Onsager's lower bound for Kr¹⁰⁺

Kr¹⁰⁺ (iron-like krypton) has 26 electrons and a fixed nucleus, with H = Σᵢ(−½∇ᵢ² − 36/rᵢ) + W (continuum, nonrelativistic, atomic units), where W sums 1/rᵢⱼ over 325 pairs. Bound its lowest energy E by replacing W with a one-electron potential.

Bounds are rounded outwards (lower ones down, upper ones up). Gaps and percentages come from the printed numbers.

The Hartree–Fock determinant [Ar] 3d⁸ ³F gives E ≤ −2715.6. Its repulsion, 848.9, is a spherical Hartree energy of 936.4 less X = 87.5 for exchange and self-interaction. Dropping W leaves hydrogenic shells with 2, 8 and 16 electrons, so E ≥ −36²(2/2 + 8/8 + 16/18) = −3744.0.

Smear each electron into a unit cloud ∝ exp(−|x − xᵢ|²/s²). By Newton's theorem two clouds repel by at most 1/rᵢⱼ, and the 26 clouds minus any screening charge σ have positive Coulomb energy, a square that we drop. If σ is a sum of Gaussians with charges q and radii a,

W ≥ Σᵢu(rᵢ) − D,  u(r) = Σq erf(r/√(a² + s²))/r − 1/(√(2π)s),  D = ΣΣqq′/√(π(a² + a′²)).

The electrons are now independent, so E is at least the sum of the 26 lowest levels of −½∇² − 36/r + u, less D. One Gaussian, with q = 23, a = 0.27 and s = 0.098, makes u = 23 erf(r/√0.082504)/r − 1/(0.098√(2π)) and D = 23²/(0.27√(2π)) ≤ 781.64. Sturm counts bound the levels from below, per electron: 1s² −562.55, 2s² −86.16, 2p⁶ −83.45, 3s² −22.75, 3p⁶ −20.60, 3d⁸ −15.68, so E ≥ −2092.66 − 781.64 ≥ −2874.3.

Mean radii run from 0.042 to 0.53, so let each electron take, at each r, the allowed s that makes u largest. Each row refits the parameters (the first four rows start from the later ones), and its gap is measured from −2715.6.

Gaussians in σ | total charge | allowed widths | E ≥ | gap | gap/X | seconds
1 | 23 | 0.098 | −2874.3 | 158.7 | 1.81 | 0.6
4 | 26 | 0.084 | −2847.3 | 131.7 | 1.51 | 0.7
3 | 25.8 | 0.053, 0.15 | −2811.5 | 95.9 | 1.10 | 0.7
3 | 26 | 0.041, 0.078, 0.17 | −2803.9 | 88.3 | 1.01 | 0.8
1 | 21.7 | all | −2843.1 | 127.5 | 1.46 | 0.4
2 | 25.3 | all | −2798.0 | 82.4 | 0.942 | 0.6
3 | 25.9 | all | −2795.4 | 79.8 | 0.912 | 2
4 | 25.9 | all | −2795.3 | 79.7 | 0.911 | 2

Of the first row's gap, more Gaussians alone remove 17%, free widths alone 20%, and both 50%.

With the single width 0.084, (q, a) = (1.3, 0.085), (6.9, 0.14), (8.6, 0.37), (9.2, 0.51) gives D ≤ 857.08 and, per electron, the lower bounds 1s² −549.23, 2s² −81.64, 2p⁶ −77.17, 3s² −20.73, 3p⁶ −18.60, 3d⁸ −14.05, so E ≥ −1990.22 − 857.08 ≥ −2847.3.

The last row's (q, a) = (1.7, 0.042), (5.7, 0.12), (9.6, 0.33), (8.9, 0.55) gives D ≤ 904.48 (the unrounded sum of self-energies near 27.5, 108, 111, 57.5 and cross terms near 86.0, 55.4, 31.0, 176, 102, 150). At a few radii, with one term for each Gaussian and the smeared electron's self-energy last, adding the terms as rounded:

r | best s | u(r) | screened charge 36 − ru
0.02 | 0.029 | 36 + 52 + 33 + 18 − 14 = 125 | 33.5
0.05 | 0.037 | 27.0 + 48.6 + 32.4 + 18.2 − 10.8 = 115.4 | 30.2
0.1 | 0.053 | 16.4 + 41.0 + 31.5 + 18.0 − 7.5 = 99.4 | 26.1
0.2 | 0.088 | 8.5 + 26.9 + 28.4 + 17.3 − 4.5 = 76.6 | 20.7
0.5 | 0.18 | 3.40 + 11.39 + 18.05 + 13.85 − 2.22 = 44.47 | 13.8
1 | 0.40 | 1.70 + 5.70 + 9.54 + 8.57 − 1.00 = 24.51 | 11.5

Its lowest levels, beside those of the bare nucleus:

subshell | electrons | −36²/2n² | level ≥ | running sum
1s | 2 | −648 | −530.30 | −1060.60
2s | 2 | −162 | −78.54 | −1217.68
2p | 6 | −162 | −72.70 | −1653.88
3s | 2 | −72.0 | −18.76 | −1691.40
3p | 6 | −72.0 | −16.56 | −1790.76
3d | 8 | −72.0 | −12.50 | −1890.76

So E ≥ −1890.76 − 904.48 ≥ −2795.3, and the gap of 79.7 is 2.9% of the upper bound's size and 9.4% of the repulsion. Deleting each Gaussian in turn, without refitting, costs 28, 139, 134 and 63.

Evaluating each step in the determinant splits the gap (uncertified):

source | first row | last row
smearing | 79.4 | 35.3
square: clouds about their spherical mean | 51.2 | 43.1
square: that mean minus σ | 21.1 | 0.3
the rest: orbital relaxation, mesh and rounding | 7.0 | 1.0

The hole energy, u minus the potential of σ, stands in for exchange. Per electron:

orbital | ⟨r⟩ | s there | exchange | hole energy | ratio
1s | 0.042 | 0.034 | −12.2 | −18.5 | 1.5
2s | 0.19 | 0.084 | −4.53 | −7.99 | 1.8
2p | 0.16 | 0.074 | −4.42 | −8.91 | 2.0
3s | 0.53 | 0.20 | −1.95 | −3.54 | 1.8
3p | 0.53 | 0.20 | −1.79 | −3.59 | 2.0
3d | 0.51 | 0.19 | −1.60 | −3.54 | 2.2

Summed over the determinant's electrons, hole energies overshoot exchange by 13, 34 and 30 in shells n = 1, 2 and 3. The gap is 6.9 times the 3d orbital's binding energy, 11.6, far too coarse for ionization energies.